A Delsarte–Yudin test of an eigenspace embedding of the Schläfli graph as a ground state of 1/r² on S⁵

N = 27 classical particles lie on the unit sphere in ℝ⁶, and r is the chord between two. The energy E sums 1/r² over all 351 pairs, and E₀ is its minimum. The candidate is the vertices of the Schläfli graph, which is distance-regular with intersection array {16, 5; 1, 8}, projected on the eigenspace 4 of its adjacency matrix and normalized.

The bounds from lower degrees are rounded down.

A vertex has 16, 10 others at graph distances 1, 2. The eigenvalue equation for the inner products t_i at distance i reads 16t₁ = 4, 1 + 10t₁ + 5t₂ = 4t₁, so they are 1/4, −1/2. Their squares sum to 9/2 over all vertices, which confirms the dimension 27/(9/2) = 6.

With t = x·y = 1 − r²/2, a pair has f(t) = 1/(2 − 2t). The zonal polynomials of S⁵ are P₁ = t, P₂ = (6t² − 1)/5, P₃ = (8t³ − 3t)/5, P₄ = (80t⁴ − 48t² + 3)/35, P₅ = (24t⁵ − 20t³ + 3t)/7, … Decimals are calculated from unrounded values, and then rounded.
t | partners n | f | P₂ | P₃ | P₄ | P₅
−1/2 | 10 | 1/3 | 1/10 | 1/10 | −4/35 | 1/28
1/4 | 16 | 2/3 | −1/8 | −1/8 | 1/112 | 59/896
So E/N = ½ Σ n f = 7. The candidate's structure factors S_k = 1 + Σ n P_k are S₁ = 0, S₂ = 0, S₃ = 0, S₄ = 0, S₅ = 135/56, so it's a 4-design. Any configuration's S_k are sums of squares, and for h = Σ c_k P_k,
2E/N = 27c₀ − h(1) + Σ n (f − h) + Σ_(k≥1) c_k S_k.
A bound needs h ≤ f and c₁, c₂, … ≥ 0.

Equality needs h to touch f at each of the candidate's values of t, tangentially. That takes degree 3, which the design's strength covers. The divided differences of f at −1/2, −1/2, 1/4, 1/4 are
order 0: 1/3, 1/3, 2/3, 2/3
order 1: 2/9, 4/9, 8/9
order 2: 8/27, 16/27
order 3: 32/81
Newton's products expand as
t + 1/2 = 1/2 + P₁
(t + 1/2)² = 5/12 + P₁ + (5/6) P₂
(t + 1/2)²(t − 1/4) = 1/16 + (3/8) P₁ + (5/8) P₂ + (5/8) P₃
So h = 16/27 + (2/3) P₁ + (40/81) P₂ + (20/81) P₃. The slack f − h = (32/81)(t + 1/2)²(t − 1/4)²/(1 − t) is nonnegative on [−1, 1).

Hence E₀/N ≥ (27c₀ − h(1))/2 = (27 × 16/27 − 2)/2. Both slack sums vanish exactly on the candidate, so it is a ground state, and E₀/N = 7.00000 exactly. Newton's products have no negative coefficient on P₁, P₂, …, so the proof works for every f with nonnegative derivatives: the candidate is universally optimal in Cohn and Kumar's sense.

Lower degrees give 6.25 (degree 1, contacts at −0.038) and 6.72 (degree 2, contacts at −1, 0.1).